One biased qubit and two modes with transverse coupling

With Pauli matrices X, Y, Z and untruncated oscillators a and b, in units of a's quantum,
H = 0.5X + 1.5Z + a†a + b†b + 0.4X(a + a†) + X(b + b†).
Bound the ground energy E from below, by sums of squares and by constraints on the ground state's moments.

Bounds are rounded outwards (lower ones down, upper ones up). Gaps and percentages come from the printed numbers, unless stated otherwise.

H is real. A Ritz state with up to 12 quanta gives E ≤ −2.12708136, which is S ≈ 0.546 below the uncoupled level at −1.581. Dropping the squares A†A with A = 0.4X + a and A†A with A = X + b leaves −1.16 + 0.5X + 1.5Z, so E ≥ −2.7412, a gap of 1.1 S.

Any other squares A†A may be dropped too, if what remains acts on the qubit alone. Letting A combine a, a†, b, b† and qubit operators of the same symmetry gives −2.1831, closing 91% of that gap. Further terms in A, the best pair first, with the runners-up in brackets:
Xb and Xb†: −2.1510, 96% closed (in their place, the pair with Zb would reach about −2.1556 and that with Za −2.1766).
Xa and Xa†: −2.1370, 98% closed (in their place, the pair with iYa would reach about −2.1372 and that with Za −2.1384).
iYb and iYb†: −2.1297, 99.6% closed (in their place, the pair with Zb would reach about −2.1297 and that with iYa −2.1344).

Pruned and rounded, such a certificate is H = R + Σ Qᵢⱼvᵢ†vⱼ, with Q positive semidefinite and given by its lower triangle:
v = (1, X, iY, a, a†, b, b†, Xb, Xb†),
Q = [0.073; 0.104, 1.323; −0.093, −0.75, 0.451; −0.026, 0.288, −0.074, 0.984; 0.026, 0.112, −0.074, 0, 0.016; −0.077, 0.567, −0.275, −0.05, 0.017, 0.564; 0.077, 0.433, −0.275, −0.017, 0.05, 0.126, 0.18; −0.049, −0.398, 0.238, −0.039, −0.039, −0.146, −0.146, 0.128; 0.049, 0.398, −0.238, 0.039, 0.039, 0.146, 0.146, −0.126, 0.128].
Expanding reproduces H's terms with oscillators, for example:
Xa: 0.288 + 0.112 = 0.4
Xb: −0.049 + 0.049 + 0.567 + 0.433 = 1
a†a: 0.984 + 0.016 = 1
b†b: 0.564 + 0.18 + 0.128 + 0.128 = 1
a: −0.026 + 0.026 = 0
b: −0.077 + 0.077 − 0.398 + 0.398 = 0
iYa: 0.074 − 0.074 = 0
iYb: 0.275 − 0.275 = 0
Zb: −0.238 + 0.238 = 0
ab: −0.017 + 0.017 = 0
What remains is R = −2.171, so E ≥ −2.171. This short version closes 93% of the first gap.

Allowing every A that is linear in the oscillators is the same as minimizing ⟨H⟩ over moments of degree 2 with all ⟨A†A⟩ ≥ 0, and gives −2.1293. An eigenstate also has ⟨[H, O]⟩ = 0, which that optimum violates. Of the most violated cases, these four gain most, with shares from unrounded bounds:
[H, Zb] = −iY − iYb − Zb − 0.8i(Yab + Ya†b) − 2i(Yb² + Yb†b) has the mean 0.046. Imposed alone, it closes 14% of what is left.
[H, Xb²] = −2b − 2Xb² + 3iYb² has the mean −0.063. Imposed alone, it closes 11% of what is left.
[H, Xab] = −a − 0.4b − 2Xab + 3iYab has the mean −0.025. Imposed alone, it closes 3.8% of what is left.
[H, iYb] = −Z + 3Xb − iYb − Zb − 0.8(Zab + Za†b) − 2(Zb² + Zb†b) has the mean 0.047. Imposed alone, it closes 3.5% of what is left.
A ground state has ⟨O†[H, O]⟩ ≥ 0 as well, since O cannot lower its energy. The cases that limit the fourth moments are
O = a²: ⟨0.8Xa†²a + 2a†²a²⟩ ≤ 0.
O = ab: ⟨Xa†b†a + 0.4Xa†b†b + 2a†b†ab⟩ ≤ 0.
O = b²: ⟨2Xb†²b + 2b†²b²⟩ ≤ 0.

In the table O runs over the products whose commutator fits the degree, and ⟨Oᵢ†[H, Oⱼ]⟩ is a positive matrix.
constraints | moments | lower bound | gap/S | time
degree 2: squares | 32 | −2.1293 | 0.0041 | 10 ms
and [H, O] | 32 | −2.12779 | 0.0013 | 10 ms
and O†[H, O] | 32 | −2.12779 | 0.0013 | 20 ms
degree 4: squares alone | 145 | −2.1293 | 0.0041 | 50 ms
and O†[H, O] for O = a², ab, b² | 145 | −2.12747 | 7.1e-4 | 60 ms
and [H, O] | 145 | −2.12725 | 3.1e-4 | 80 ms
and O†[H, O] | 145 | −2.12708150* | 2.6e-7 | 0.1 s
*Proved, but the solver was too inaccurate to tell whether these constraints give more.
Squares of degree 4 alone gain nothing, as their quartic terms cannot cancel. The solver's residuals are bounded with the ground state's ‖aᵏψ‖ ≤ 0.4ᵏ and ‖bᵏψ‖ ≤ 1, which follow from taking those powers for O. Maximizing ⟨H⟩ under the last row's constraints gives E ≤ −2.1270811 with no trial state.

With ⟨H⟩ held below the Ritz bound, the sixth row encloses these moments of the equal mixture of ground states:
moment | first row's optimum (uncertified) | proved
⟨X⟩ | −0.724 | [−0.738, −0.736]
⟨Z⟩ | −0.601 | [−0.5998, −0.5993]
⟨Xa⟩ | −0.266 | [−0.2662, −0.2658]
⟨Xb⟩ | −0.666 | [−0.6655, −0.6647]
⟨a²⟩ | 0.107 | [0.1063, 0.1065]
⟨a†a⟩ | 0.094 | [0.0942, 0.0946]
⟨b†b⟩ | 0.585 | [0.588, 0.591]